Classical spins with Dzyaloshinskii–Moriya and Kitaev terms on the diamond lattice, with J₁, D₁ and K₂

The infinite diamond lattice has sites (0,0,0), (1,1,1), repeated with periods (2,2,0), (2,0,2) and (0,2,2), with metric R² = x² + y² + z². Each site has a classical unit vector S in three dimensions, and each pair of class 1 has the energy J₁ S·S′ + D₁ n·(S×S′) and each pair of class 2 has the energy K₂ S_γS′_γ. For the separation (x, y, z) from S to S′, n is the shortest integer vector along it, and γ is the axis on which n vanishes.

class | R² | example | pairs per site
1 | 3 | (0,0,0) to (1,1,1) | 2
2 | 8 | (0,0,0) to (2,2,0) | 6

Bound the ground-state energy per site, E₀, for (J₁, D₁, K₂) = (1, 4, 3), (3, −6, −1), (−4, −6, −1) and (3, −2, −1).

Decimal bounds are rounded outwards (lower ones down, upper ones up). Gaps come from the printed bounds.

The Luttinger–Tisza method relaxes |S| = 1 on every site to ⟨|S|²⟩ = 1 on average. The energy is then a quadratic form in Fourier modes, so E₀ ≥ min λ(k), where λ is the lowest eigenvalue of Λ = ½ Σ M e^(ik·r), summed over the separations r from one sublattice to another, with M the matrix of a bond S·MS′. Here k·r = ux + vy + wz, and the sublattices are those of (0,0,0) and (1,1,1). The nonzero upper entries are
Λ(1x,1x) = Λ(2x,2x) = 2K₂ cos 2v cos 2w
Λ(1x,2x) = Λ(1y,2y) = Λ(1z,2z) = 2J₁(cos u cos v cos w − i sin u sin v sin w)
Λ(1x,2y) = 2D₁(i cos u cos v sin w − sin u sin v cos w)
Λ(1x,2z) = −2D₁(i cos u sin v cos w − sin u cos v sin w)
Λ(1y,1y) = Λ(2y,2y) = 2K₂ cos 2u cos 2w
Λ(1y,2x) = −2D₁(i cos u cos v sin w − sin u sin v cos w)
Λ(1y,2z) = −2D₁(cos u sin v sin w − i sin u cos v cos w)
Λ(1z,1z) = Λ(2z,2z) = 2K₂ cos 2u cos 2v
Λ(1z,2x) = 2D₁(i cos u sin v cos w − sin u cos v sin w)
Λ(1z,2y) = 2D₁(cos u sin v sin w − i sin u cos v cos w)

Symmetric points of the zone, with some exact eigenvalues, are:
k₁ = (0°, 0°, 0°): 2K₂ − 2J₁ (×3), 2J₁ + 2K₂ (×3)
k₂ = (90°, 0°, 0°): −2D₁ − 2K₂ (×2), 2D₁ − 2K₂ (×2), 2K₂ (×2)
k₃ = (90°, 45°, 0°): 0 (×2), and four more
k₄ = (45°, 45°, 45°): −J₁, J₁, and four more

For (1, 4, 3), the largest singular value of M is 7 in class 1 and 3 in class 2, so term by term E₀ ≥ −2·7 − 6·3 = −32.
In floating point, λ = 4, −14, −11.5440, −7 at the symmetric points. The least found is −14.0625, at k = (86.4°, 0°, 0°). A grid of N steps along each reciprocal period misses at most B(2π/N)²/8, where B sums bounds on Λ's second derivatives in those phases. With B = 153/8, the grids N = 8, 64, 8192 (refined only where needed, in interval arithmetic) have the least λ = −14, −14.0596, −14.06248, and so prove E₀ ≥ −15.5, −14.083, −14.0625, in 1 s.
Coplanar spins with periods (2,0,2), (2,0,−2), (0,4,0), pointing along [1,0,0] at (0,0,0); [0,0,1] at (1,1,1); [−1,0,0] at (2,2,0); [0,0,−1] at (3,3,1), have energies per site, coupling by coupling, of (0, −8, −6) and E = −14. Coplanar spins at azimuth k·r + φ on the site at r (one φ for each sublattice), with k = (86.4°, 0°, 0°), φ = (0°, 180°), all at polar angle 90° (as whenever none is given), turning right-handedly about (1,0,0) and averaged over a common phase, have energies (−0.12558, −7.98421, −5.95269) and E ≤ −14.0624. So −14.0625 ≤ E₀ ≤ −14.0624. Relative to the size of the upper bound, the gaps were 128% (terms) and 0.00071% (Luttinger–Tisza, all from the grid and rounding).

For (3, −6, −1), the largest singular value of M is √117 in class 1 and 1 in class 2, so term by term E₀ ≥ −2·√117 − 6·1 ≥ −27.64.
Here λ = −8, −10, −11.0416, −10.8167 at the symmetric points. The least found is −12.9674, at k = (34.9°, 34.9°, 0°). With B = 159/8, the grids N = 8, 64, 8192 have the least λ = −12.9247, −12.9663, −12.967396, and so prove E₀ ≥ −14.5, −12.991, −12.9674, in 10 s. The eigenvector there is elliptical, with axis ratio 0.89 on the first sublattice.
Coplanar spins, optimized in the 8-site cell with periods (2,0,2), (0,2,2), (4,6,−6) (directions not listed), have energies (−4.5550, −7.2286, −1) and E ≤ −12.7836. Coplanar spins with k = (−26.2°, 26.2°, 26.2°), φ = (0°, −165.1°), turning right-handedly about (1,−1,−1) and averaged over a common phase, have energies (−4.05564, −8.07410, −0.74455) and E ≤ −12.8742. So −12.9674 ≤ E₀ ≤ −12.8742. The gaps were 115% (terms) and 0.72% (Luttinger–Tisza).

For (−4, −6, −1), the largest singular value of M is √124 in class 1 and 1 in class 2, so term by term E₀ ≥ −2·√124 − 6·1 ≥ −28.28.
Here λ = −10, −10, −11.0416, −11.1355 at the symmetric points. The least found is −14.3474, at k = (29.7°, 29.7°, 0°). With B = 21, the grids N = 8, 64, 8192 have the least λ = −14.3093, −14.3469, −14.34738, and so prove E₀ ≥ −16.0, −14.373, −14.3474, in 10 s. The eigenvector there is elliptical, with axis ratio 0.93 on the first sublattice.
Coplanar spins, optimized in the 8-site cell with periods (2,0,2), (0,2,2), (4,6,−6) (directions not listed), have energies (−6.12865, −7.18068, −1) and E ≤ −14.3093. Coplanar spins with k = (23.1°, 23.1°, 23.1°), φ = (0°, −10.6°), turning right-handedly about (1,1,1) and averaged over a common phase, have energies (−6.03076, −7.32295, −0.95812) and E ≤ −14.3118. So −14.3474 ≤ E₀ ≤ −14.3118. The gaps were 98% (terms) and 0.25% (Luttinger–Tisza).

For (3, −2, −1), the largest singular value of M is √21 in class 1 and 1 in class 2, so term by term E₀ ≥ −2·√21 − 6·1 ≥ −15.17.
Here λ = −8, −2, −3.1231, −4.5826 at the symmetric points. The least found is −8.6716, at k = (11°, 11°, 11°). With B = 87/8, the grids N = 8, 64, 8192 have the least λ = −8.6713, −8.6713, −8.67156, and so prove E₀ ≥ −9.51, −8.685, −8.6716, in 3 s.
Coplanar spins, optimized in the 8-site cell with periods (2,0,2), (0,2,2), (4,6,−6) (directions not listed), have energies (−4.6855116, −2.3347879, −1) and E ≤ −8.0202. Coplanar spins with k = (−11°, 11°, 11°), φ = (0°, −178.3°), turning right-handedly about (1,−1,−1) and averaged over a common phase, have energies (−5.6716, −1.2806, −1.7193) and E ≤ −8.6715. So −8.6716 ≤ E₀ ≤ −8.6715. The gaps were 75% (terms) and 0.0012% (Luttinger–Tisza, all from the grid and rounding).